(s + p)⊗t₁ᵤ pseudo-Jahn–Teller model: sixth level of a sector

A level |s⟩ (σz = −1) and three degenerate levels |i⟩ (σz = +1) are mixed by three degenerate vibrations aᵢ. Their number of quanta, N = Σaᵢ†aᵢ, has no cut-off, and in units of one quantum
H = N + 0.1σz + 0.2Σᵢ(|s⟩⟨i| + |i⟩⟨s|)(aᵢ + aᵢ†).
Enclose the sixth-lowest eigenvalue E among the states that H connects to |s⟩ with no quanta.

Bounds are rounded outwards (lower ones down, upper ones up). Gaps and percentage errors come from the printed numbers.

Rotations and reflections leave one state for each N: (Σaᵢ†²)ʲ on the starting state for N = 2j, and Σaᵢ†|i⟩⟨s| on that for N = 2j+1. Raising an |s⟩ state gives Σaᵢaᵢ† = N + 3 as the squared norm, and lowering it gives N. In this chain d(n) = ⟨n|H|n⟩ and β(n) = ⟨n−1|H|n⟩², counting sites from 0.
d(2j) = 2j − 0.1, β(2j) = 0.04(2j).
d(2j+1) = (2j+1) + 0.1 = 2j + 1.1, β(2j+1) = 0.04(2j+3).
Thus d = −0.1, 1.1, 1.9, 3.1, 3.9, 5.1, 5.9, 7.1, … and β = 0, 0.12, 0.08, 0.2, 0.16, 0.28, 0.24, 0.36, ….

For any weight q > 0, a link can lower the energy by at most qψ(n)² + (β/q)ψ(n−1)², by a completed square. So H ≥ diag R, with R(n) = d(n) − q(n) − β(n+1)/q(n+1) and q(0) = 0. For the tail, q(2j) = 0.1(2j) and q(2j+1) = 0.16(2j+3) give
R(2j) = 2j − 0.1 − 0.1(2j) − 0.25 = 1.8j − 0.35,
R(2j+1) = 2j + 1.1 − 0.16(2j+3) − 0.4 = 1.68j + 0.22.
Beyond site 8, R(n) ≥ R(9) = 6.94 ≥ x = 5.023, so there the pivots of H − x, eliminated inwards by p(n) = d(n) − x − β(n+1)/p(n+1), are at least q(n). From q(9) = 1.76, rounding down:
p(8): 2.877 − 0.44/1.76 → 2.627
p(7): 2.077 − 0.32/2.627 → 1.955
p(6): 0.877 − 0.36/1.955 → 0.692
p(5): 0.077 − 0.24/0.692 → −0.27
p(4): −1.123 + 0.28/0.27 → −0.086
p(3): −1.923 + 0.16/0.086 → −0.063
p(2): −3.123 + 0.2/0.063 → 0.051
p(1): −3.923 − 0.08/0.051 → −5.492
p(0): −5.123 + 0.12/5.492 → −5.102
With five negative pivots, Sylvester's law of inertia allows at most five levels below x, so E ≥ 5.023.

Cutting the chain after site 8 can only raise each level (Ritz). At x = 5.025, rounding up:
p(8): 2.875 → 2.875
p(7): 2.075 − 0.32/2.875 → 1.964
p(6): 0.875 − 0.36/1.964 → 0.692
p(5): 0.075 − 0.24/0.692 → −0.271
p(4): −1.125 + 0.28/0.271 → −0.091
p(3): −1.925 + 0.16/0.091 → −0.166
p(2): −3.125 + 0.2/0.166 → −1.92
p(1): −3.925 + 0.08/1.92 → −3.883
p(0): −5.125 + 0.12/3.883 → −5.094
Six are negative, so E < 5.025.

Likewise, with more digits and enough sites to converge, for levels 1 to 7:
level | uncoupled | lower | upper
1 | −0.1 | −0.1956 | −0.1955
2 | 1.1 | 1.0882 | 1.0883
3 | 1.9 | 1.8462 | 1.8463
4 | 3.1 | 3.0528 | 3.0529
5 | 3.9 | 3.8801 | 3.8802
6 | 5.1 | 5.0235 | 5.0236
7 | 5.9 | 5.9079 | 5.9080
Levels 2 and 3 stay at least 0.757 apart.

Levels 5 to 7 have the mean spacing D ≈ 1.01. Each row is a separate certificate, whose pivots keep more digits than the worked ones.
last site kept | lower (pivots) | upper (chain cut there) | gap/D | time
5 | 4.98 | 5.31 | 0.33 | 3 ms
6 | 5.003 | 5.070 | 0.066 | 3 ms
7 | 5.014 | 5.027 | 0.013 | 3 ms
8 | 5.02335 | 5.02363 | 2.8e-4 | 3 ms
10 | 5.02351531 | 5.02351545 | 1.4e-7 | 4 ms
11 | 5.0235153979 | 5.0235154012 | 3.3e-9 | 3 ms

The uncertified eigenvector's largest weights are 55% on site 5, 27% on site 6 and 14% on site 4, with ⟨N⟩ ≈ 5.17 and ⟨σz⟩ ≈ 0.163. Second-order perturbation theory about site 5 gives 5.1 + 0.28/1.2 − 0.24/0.8 ≈ 5.0333, which is too high by 0.97% of D.